Bose–Bose mixture on the chain at filling 1/2 + 1/2

Each site of the infinite chain holds any number of bosons a and b, with n = n_a + n_b. A site has 2 neighbours.
H = −Σ_⟨ij⟩ K_ij + Σ u_i, with K_ij = a_i†a_j + b_i†b_j + h.c. and u = 4n_a(n_a − 1) + 4n_b(n_b − 1) + 2n_a n_b.
Bound e, the lowest energy per site at mean density ⟨n_a⟩ = 1/2 and ⟨n_b⟩ = 1/2.

Bounds and percentage ranges are rounded outwards (lower ends down, upper ends up). Gaps and other percentages come from the printed numbers.

Anderson's bound writes H as a sum of overlapping cluster Hamiltonians h, each at least its lowest level. Single bonds need no chemical potential here. Each h conserves N = Σ n, so small N can be diagonalized (levels at or near the minimum are rounded down, to certified floors). For the tail of large N, h is bounded by a sum of one-site floors, since ±K_ij ≤ n_i + n_j, and minimizing over the composition gives u ≥ (5/2)n² − 4n.
A bond has h = −K₁₂ + ½(u₁ + u₂). On |a, b⟩, |ab, 0⟩ (symmetrized) it is [0, −2; −2, 1]. For N = 0…4 the lowest levels, with their (N_a, N_b), are 0, −1 (1, 0), −1.5616 (1, 1), −0.85 (2, 1), 0.334 (2, 2). For whole n the floor is 1.25n² − 3n ≥ 3n − 7 on each end, so h ≥ 3N − 14, which is at least 1 from N = 5 on. So e ≥ −1.5616 ≥ −1.562.

For the star of bonds around a site, let h be 0.61u − 0.17n at the centre, plus the mean of 0.39u + 0.13n − K over its 2 neighbours. For N = 0…6 the lowest levels, with their (N_a, N_b), are 0, −0.769 (1, 0), −1.231 (1, 1), −1.2538 (2, 1), −1.097 (2, 2), −0.481 (3, 2), 0.321 (3, 3). For whole n the floor is 1.525n² − 3.61n ≥ n − 3.12 on the centre and 0.4875n² − 1.215n ≥ n − 2.48 on each of 2 tips, so h ≥ N − 8.08, which is at least −1.08 from N = 7 on. The stars add up to H with u replaced by u − 0.04n, so e ≥ 0.04 − 1.2538 ≥ −1.214.

Trial states bound e from above. The best Gutzwiller product of one-site states that was found has probabilities P(0), P(1), … ≈ 0.211, 0.587, 0.193, 0.009, <0.001, … with |⟨a⟩| = 0.60 and |⟨b⟩| = 0.60. From its unrounded amplitudes, on-site energy 0.628 and hopping −1.447 give e ≤ −0.819. Products of clusters of 2 sites, holding 1/2 of the bonds, give −0.899. Matrix-product states of bond dimension 2, 4 and 8 give −0.936, −1.021 and −1.036.

In the table, a cluster's bonds first have equal weights within a class, each with its share of its ends. Then each u, n_a, n_b and bond gets its own weight. The chemical potential is optimized for every entry. Sectors up to the listed N are certified one by one, on symmetric states, which hold the lowest level by Perron–Frobenius. Gaps from the reweighted bounds to −1.036 are relative to T = 1.58, the size of the hopping energy in the matrix-product state.
clusters | sites | N ≤ | states in the largest sector | e ≥ (equal) | e ≥ (reweighted) | gap | seconds
bonds | 2 | 18 | 50 | −1.562 | −1.562 | 33% | 0.7
stars | 3 | 8 | 117 | −1.220 | −1.214 | 11% | 0.5
4 consecutive sites | 4 | 10 | 1568 | −1.206 | −1.169 | 8.4% | 2

Once averaged over the lattice's symmetries, a state has the same ⟨n⟩, ⟨u⟩ and ⟨K⟩ throughout each class, and reweighting exploits that. The optimum of the equally weighted 4 consecutive sites has these uncertified averages:
part | averages | its best share of the class's u or K
α: 2 sites of degree 1 | ⟨n⟩ = 1.00, ⟨u⟩ = 0.425 | 0.17
β: 2 sites of degree 2 | ⟨n⟩ = 1.00, ⟨u⟩ = 0.517 | 0.83
2 bonds α–β | ⟨K⟩ = 1.81 | 0.50
1 bond β–β | ⟨K⟩ = 1.45 | 0.50
After reweighting, ⟨u⟩ = 0.515 on sites and ⟨K⟩ = 1.68 on bonds. Leaving the weights of n, of u or of the bonds unoptimized gives −1.169, −1.183 or −1.200. With all weights free, also making equivalent sites agree on every P(n) up to n = 4 gives −1.168. At the reweighted optimum (−1.169) the 4-site cluster has N = 4, and P(n) ≈ 0.200, 0.605, 0.190, 0.005, <0.001, … on a site of degree 2, against 0.200, 0.605, 0.189, 0.006, <0.001, … in the matrix-product state. Thus −1.168 ≤ e ≤ −1.036, and the Gutzwiller bound is too high by 13% to 23% of T.

With the hopping scaled by s, using reweighted 4 consecutive sites:
s | e ≥ | Gutzwiller e ≤
1/4 | −0.105 | −0.001
1/2 | −0.390 | −0.180
3/4 | −0.760 | −0.475
5/4 | −1.599 | −1.195
3/2 | −2.042 | −1.594
2 | −2.956 | −2.439
As e is concave in s, the true hopping energy at s = 1 is at least (−2.956 + 1.036)/1 = −1.92 and at most (−1.036 + 0.39)/0.5 = −1.292.